Exactly solvable pieces for the spin-3/2 Heisenberg model on the square-octagon lattice with centred squares, J = (1, 1, 1)

Spins 3/2 sit on the infinite square-octagon lattice with centred squares. Its 2D cell has five sites (A1 to A4, B), and A3(0,−1) is A3 shifted by (0,−1) cells. Each cell's ten bonds form three symmetry classes:
class 1, J₁ = 1: A1–A2, A1–A4, A2–A3, A3–A4 (making squares)
class 2, J₂ = 1: A1–A3(0,−1), A2–A4(1,0) (making dimers)
class 3, J₃ = 1: A1–B, A2–B, A3–B, A4–B (spokes, making four-arm stars)
H = Σ J Sᵢ·Sⱼ counts each bond once, with ħ = 1. Bound the ground-state energy per site, e.

Decimal bounds are rounded outwards (lower ones down, upper ones up). Gaps and percentages come from the printed numbers.

Let cₖ be the mean of ⟨S·S⟩ over class k. The classes have 4/5, 2/5 and 4/5 bonds per site, so e = (4/5)c₁ + (2/5)c₂ + (4/5)c₃. An operator inequality on a small piece, averaged over its symmetry copies, constrains c₁, c₂ and c₃ in any state. Minimizing e under such constraints gives a lower bound. A piece's sites are numbered as listed, and a sum of spins shares its letter with its quantum number.

Single bonds allow −15/4 ≤ c₁, c₂, c₃ ≤ 9/4, so e ≥ −15/2, with the optimum c = (−15/4, −15/4, −15/4).

Stars.
(a) On the four-arm star {B, A1, A2, A3, A4}, K = S₂+S₃+S₄+S₅ and T = S₁+K give S₁·K = (1/2)T(T+1) − (1/2)K(K+1) − 15/8, with minimum −21/2 at (K, T) = (6, 9/2) (next −9 at (5, 7/2), then −15/2 at (4, 5/2)). Its four bonds of class 3 give 4c₃ ≥ −21/2, which the last optimum's −15 violates.
(b) The four-arm star {A1, A2, A4, B, A3(0,−1)} has the levels of (a). Its bonds 1–2, 1–3 (class 1), 1–5 (class 2) and 1–4 (class 3) give 2c₁ + c₂ + c₃ ≥ −21/2, which the last optimum's −15 violates.
By (a) and (b), e = (1/10)(4c₃) + (2/5)(2c₁ + c₂ + c₃) ≥ −21/20 − 21/5 = −21/4, now at c = (−45/16, −9/4, −21/8).

Simplices.
(c) On the triangle {A1, A4, B}, T = S₁+S₂+S₃ gives S₁·S₂ + S₁·S₃ + S₂·S₃ = (1/2)T(T+1) − 45/8, with minimum −21/4 at T = 1/2 (next −15/4 at 3/2, then −5/4 at 5/2). Its bonds 1–2 (class 1) and 1–3, 2–3 (class 3) give c₁ + 2c₃ ≥ −21/4, which the last optimum's −129/16 violates.
The new optimum also rests on a piece of an earlier kind.
(d) On the two-arm star {A1, A2, A3(0,−1)}, K = S₂+S₃ and T = S₁+K give S₁·K = (1/2)T(T+1) − (1/2)K(K+1) − 15/8, with minimum −6 at (K, T) = (3, 3/2) (next −9/2 at (2, 1/2), then −7/2 at (3, 5/2)). Its bonds 1–2 (class 1) and 1–3 (class 2) give c₁ + c₂ ≥ −6, which the last optimum's −81/16 satisfies.
By (d) and (c), e = (2/5)(c₁ + c₂) + (2/5)(c₁ + 2c₃) ≥ −12/5 − 21/10 = −9/2, now at c = (−9/4, −15/4, −3/2).

Complete multipartite pieces.
(e) On the square pyramid {B, A1, A3, A2, A4}, K = S₂+S₃, L = S₄+S₅ and T = S₁+K+L give S₁·K + S₁·L + K·L = (1/2)T(T+1) − (1/2)L(L+1) − (1/2)K(K+1) − 15/8, with minimum −27/2 at (K, L, T) = (3, 3, 1/2) (next −12 at (3, 3, 3/2)). Its bonds 2–4, 2–5, 3–4, 3–5 (class 1) and 1–2, 1–3, 1–4, 1–5 (class 3) give 4c₁ + 4c₃ ≥ −27/2, which the last optimum's −15 violates.
By c₂ ≥ −15/4 and (e), e = (2/5)c₂ + (1/5)(4c₁ + 4c₃) ≥ −3/2 − 27/10 = −21/5, now at c = (−3/2, −15/4, −15/8).

Pieces with weighted inner bonds.
(f) On the tailed triangle {A1, A3(0,−1), A2, B}, K = S₃+S₄, L = S₂+K and T = S₁+L give 4S₁·L + 3S₃·S₄ = 2T(T+1) − 2L(L+1) + (3/2)K(K+1) − 75/4, with minimum −117/4 at (K, L, T) = (1, 5/2, 1) and (2, 7/2, 2) (next −105/4 at (0, 3/2, 0) and (3, 9/2, 3)). Its bonds 1–3 (class 1), 1–2 (class 2) and 1–4, 3–4 (class 3), counted with their weights, give 4c₁ + 4c₂ + 7c₃ ≥ −117/4, which the last optimum's −273/8 violates.
(g) On the square pyramid {B, A1, A3, A2, A4}, K = S₂+S₃, L = S₄+S₅, M = K+L and T = S₁+M give 2S₁·M + K·L = T(T+1) − (1/2)M(M+1) − (1/2)L(L+1) − (1/2)K(K+1) − 15/4, with minimum −18 at (K, L, M, T) = (3, 3, 2, 1/2) and (3, 3, 3, 3/2) (next −17 at (3, 3, 4, 5/2)). Its bonds 2–4, 2–5, 3–4, 3–5 (class 1) and 1–2, 1–3, 1–4, 1–5 (class 3), counted with their weights, give 4c₁ + 8c₃ ≥ −18, which the last optimum's −21 violates.
(h) On the 5-site piece {A1, A3(0,−1), B, A2, A4}, K = S₄+S₅, L = S₃+K, M = S₂+L and T = S₁+M give 7S₁·M + 3S₃·K = (7/2)T(T+1) − (7/2)M(M+1) + (3/2)L(L+1) − (3/2)K(K+1) − 75/4, with minimum −63 at (K, L, M, T) = (3, 5/2, 4, 5/2) and (3, 7/2, 5, 7/2) (next −60 at (3, 3/2, 3, 3/2) and (3, 9/2, 6, 9/2)). Its bonds 1–4, 1–5 (class 1), 1–2 (class 2) and 1–3, 3–4, 3–5 (class 3), counted with their weights, give 14c₁ + 7c₂ + 13c₃ ≥ −63, which the last optimum's −573/8 violates.
By (f), (g) and (h), e = (2/265)(4c₁ + 4c₂ + 7c₃) + (2/265)(4c₁ + 8c₃) + (14/265)(14c₁ + 7c₂ + 13c₃) ≥ −117/530 − 36/265 − 882/265 = −1953/530, now at c = (−81/53, −675/212, −315/212).

Trial states give upper bounds.
Point the spins in a plane, with A1 at 0°, A2 at 150°, A3 at 0°, A4 at 150°, B at 255°, and turn them by 180° and 180° per cell along the two axes. Then c₁ = (9/4)cos 150°, c₂ = (9/4)cos 180° and c₃ = (9/4)cos 105°, so e ≤ −2.9247.
Put A2 and A4 down and A1, A3 and B up, reversing with each step along the first or second axis. Then 4 of 4, 2 of 2 and 2 of 4 bonds are antiparallel, so c = (−9/4, −9/4, 0) and e ≤ −27/10 = −2.7.
On each antiparallel bond, with i up and j down, now apply exp(−2iθ SˣᵢSʸⱼ), and write s = sin θ, u = cos θ. These gates commute, and a partner of spin S shortens a site's mean spin by u^(2S). Summing 2S over a site's partners gives m = 9 (A1, A3), 12 (A2, A4) and 6 (B). With g = uᵐ⁻¹, a gated bond's ⟨S·S⟩ is multiplied by gᵢgⱼ + s(gᵢ + gⱼ), and any other's by u^(2S) for each partner that its ends don't share:
  c₁ = −(9/4)u¹⁹ − (9/4)su⁸ − (9/4)su¹¹
  c₂ = −(9/8)u¹⁶ − (9/8)u²² − (9/4)su⁸ − (9/4)su¹¹
  c₃ = (9/8)u³ − (9/8)u¹⁶ − (9/8)su⁵ − (9/8)su¹¹
At s = 0.11, c ≈ (−2.4715, −2.4718, −0.1517) and e ≤ −3.0872.
Or isolate the square pyramid {B, A1, A3, A2, A4}, repeated in every cell. Rotation-averaged ground states make all other bonds vanish. On {B, A1, A3, A2, A4}, the levels are those of (e). So e ≤ (−27/2)/5 = −27/10 = −2.7.

Each row keeps the pieces above it, except in the last column. Gaps run from the exact fractions above to the −3.0872 of the gated state, relative to its magnitude.
pieces added | inequalities kept for these pieces (the strongest for each left side) | e ≥ | gap | e ≥ from these and single bonds
single bonds | 6 | −7.5000 | 143% | −7.5000
stars | 9 | −5.2500 | 70% | −5.2500
simplices | 1 | −4.5000 | 46% | −5.1000
complete multipartite pieces | 3 | −4.2000 | 36% | −4.2000
pieces with weighted inner bonds | 58 | −3.6850 | 19% | −3.6850
The last column also rests on:
  for simplices, e = (2/5)c₁ + (2/5)c₂ + (2/5)(c₁ + 2c₃) ≥ −3/2 − 3/2 − 21/10 = −51/10
Of the inequalities kept in all rows together, 63 aren't printed above, as no bound in the table needs them.

So −3.6850 ≤ e ≤ −3.0872. The gated state leaves slack 8.4149 in (f), 6.9004 in (g) and 9.1243 in (h). Multiplied by 2/265, 2/265 and 14/265, that is 11%, 9% and 81% of the gap of 0.5978 (101% in all, owing to rounding). With e ≤ −3.0872, the inequalities above force c₁ ≤ 0.180; c₂ ≤ −0.968; −2.340 ≤ c₃ ≤ 1.016.

Varying J₃ alone also uses:
  2c₁ + c₂ ≥ −33/4, from equal weights on the three-arm star {A1, A2, A4, A3(0,−1)}
  12c₁ + 32c₃ ≥ −66, from weights 8 (1–2, 1–3, 1–4, 1–5) and 3 (2–4, 2–5, 3–4, 3–5) on the square pyramid {B, A1, A3, A2, A4}
The bound is then a broken line:
J₃ | optimal c | e ≥
0 to 13/14 | (−9/4, −15/4, −21/52) | −33/10 − (21/65)J₃
13/14 to 15/8 | (−81/53, −675/212, −315/212) | −1323/530 − (63/53)J₃
15/8 to 2 | (−3/2, −51/16, −3/2) | −99/40 − (6/5)J₃